The order of the low levels of LiH₃⁴⁺ (75° rhombus, R = 1.5 bohr)

Two electrons move in the continuum around fixed nuclei: Li, H(1), H(2) and H(3) go round a rhombus of side R, whose angle at Li is 75°, where R = 1.5. In atomic units Ĥ = h₁ + h₂ + 1/r₁₂, with h = −∇²/2 − 3/r_Li − 1/r_H(1) − 1/r_H(2) − 1/r_H(3). Energies omit the nuclear repulsion, 2·1/1.5 + 2·3/1.5 + 1/1.826 + 3/2.38 ≈ 7.141. The point group is C2v, with Li at (0, 0, 0.79), H(1) at (0, 0.91, −0.40), H(2) at (0, 0, −1.59) and H(3) at (0, −0.91, −0.40). Levels are numbered 1¹A₁, 2¹A₁, … in each sector. How much of their order can be proved?

Bounds are rounded outwards (lower ones down, upper ones up). Gaps come from the printed numbers.

The states of h below −1.36 are counted by the eigenvalues above 1 of its Birman–Schwinger kernel. Expanding that in 1540 Sturmians, with a bound on the rest, shows that eigenvalue number 14 is at most 0.978, so there are only 13: 6×a₁ + 3×b₂ + 3×b₁ + a₂. Gaussian orbitals |i⟩ approximate those, and 3×a₁ + 2×b₂ + b₁ more allow for correlation. Bounds on their residuals prove h ≥ Σ eᵢ|i⟩⟨i| − 1.36(1 − P), where P projects on all 19. These are the main ones used below, with their radius about the centre of charge, their mean inverse distance from each kind of centre (which shows where they sit) and their e:

orbital | √⟨r²⟩ | ⟨1/r_Li⟩ | ⟨1/r_H(1)⟩ | ⟨1/r_H(2)⟩ | e
1a₁ | 0.943 | 2.97 | 0.69 | 0.43 | −6.281
2a₁ | 1.25 | 0.83 | 1.00 | 0.86 | −3.648
1b₂ | 1.41 | 0.77 | 0.97 | 0.54 | −3.077
1b₁ | 1.54 | 0.83 | 0.62 | 0.47 | −2.675
3a₁ | 1.8 | 0.64 | 0.67 | 1.17 | −2.384
4a₁ | 2.1 | 0.85 | 0.48 | 0.34 | −2.305

Without repulsion a configuration has its bare energy, the sum of its e. A state with an electron outside P is only known to lie above −6.281 − 1.36 = −7.641, a ceiling on every bound from these orbitals. Bazley's projection restores part of the repulsion: by Cauchy–Schwarz, 1/r₁₂ is at least the operator that is (Q r₁₂ Q)⁻¹ on a set Q of configurations and 0 elsewhere, so that replacement lowers every level. Here Q holds all 361 products, and the true Ĥ in the same space gives upper bounds (21 s). Each gap is relative to the level's distance below the one-electron ion at −6.278.

level | leading configuration (uncertified) | its bare energy | lower | upper | gap
1¹A₁ | (1a₁)² 95% | −6.281 − 6.281 = −12.562 | −11.022 | −10.858 | 3.6%
1³A₁ | 1a₁ 2a₁ 98% | −6.281 − 3.648 = −9.929 | −9.299 | −9.280 | 0.63%
2¹A₁ | 1a₁ 2a₁ 92% | −6.281 − 3.648 = −9.929 | −9.202 | −9.141 | 2.1%
1³B₂ | 1a₁ 1b₂ 97% | −6.281 − 3.077 = −9.358 | −8.694 | −8.674 | 0.83%
1¹B₂ | 1a₁ 1b₂ 95% | −6.281 − 3.077 = −9.358 | −8.646 | −8.611 | 1.5%
1³B₁ | 1a₁ 1b₁ 95% | −6.281 − 2.675 = −8.956 | −8.278 | −8.256 | 1.1%
1¹B₁ | 1a₁ 1b₁ 90% | −6.281 − 2.675 = −8.956 | −8.226 | −8.186 | 2.1%
2³A₁ | 1a₁ 3a₁ 94% | −6.281 − 2.384 = −8.665 | −8.156 | −8.116 | 2.2%
3¹A₁ | 1a₁ 3a₁ 91% | −6.281 − 2.384 = −8.665 | −8.103 | −8.015 | 5.1%
3³A₁ | 1a₁ 4a₁ 94% | −6.281 − 2.305 = −8.586 | −7.971 | −7.931 | 2.4%
4¹A₁ | 1a₁ 4a₁ 89% | −6.281 − 2.305 = −8.586 | −7.914 | −7.836 | 5.0%

The same calculation puts every other level at −7.739 or above, so exactly 6·1 + 5·3 = 21 states lie lower, counting each level's spin and spatial degeneracy. The proved order is 1¹A₁ < 1³A₁ < 2¹A₁ < 1³B₂ < 1¹B₂ < 1³B₁ < 1¹B₁ < 2³A₁ < 3¹A₁ < 3³A₁ < 4¹A₁.

Separate Temple–Lehmann bounds with correlated Gaussians narrow 1¹A₁ to [−10.8713089, −10.8712969], 1³A₁ to [−9.2827625, −9.2826697] and 1³B₂ to [−8.677210, −8.677089].

Where one configuration makes up at least half of both a triplet and a singlet of the same symmetry, the best of these enclosures test Hund's rule. The means are those of the pure configuration in each spin:

configuration | levels | ⟨r₁₂⟩ | ⟨1/r₁₂⟩ | singlet − triplet | lower level
1a₁ 2a₁ | 1³A₁, 2¹A₁ | 1.71, 1.61 | 0.674, 0.838 | [0.0806697, 0.1417625] | triplet
1a₁ 1b₂ | 1³B₂, 1¹B₂ | 1.63, 1.53 | 0.713, 0.818 | [0.031089, 0.066210] | triplet
1a₁ 1b₁ | 1³B₁, 1¹B₁ | 1.59, 1.49 | 0.745, 0.874 | [0.030, 0.092] | triplet
1a₁ 3a₁ | 2³A₁, 3¹A₁ | 2.24, 2.20 | 0.552, 0.640 | [0.013, 0.141] | triplet
1a₁ 4a₁ | 3³A₁, 4¹A₁ | 1.76, 1.71 | 0.672, 0.814 | [0.017, 0.135] | triplet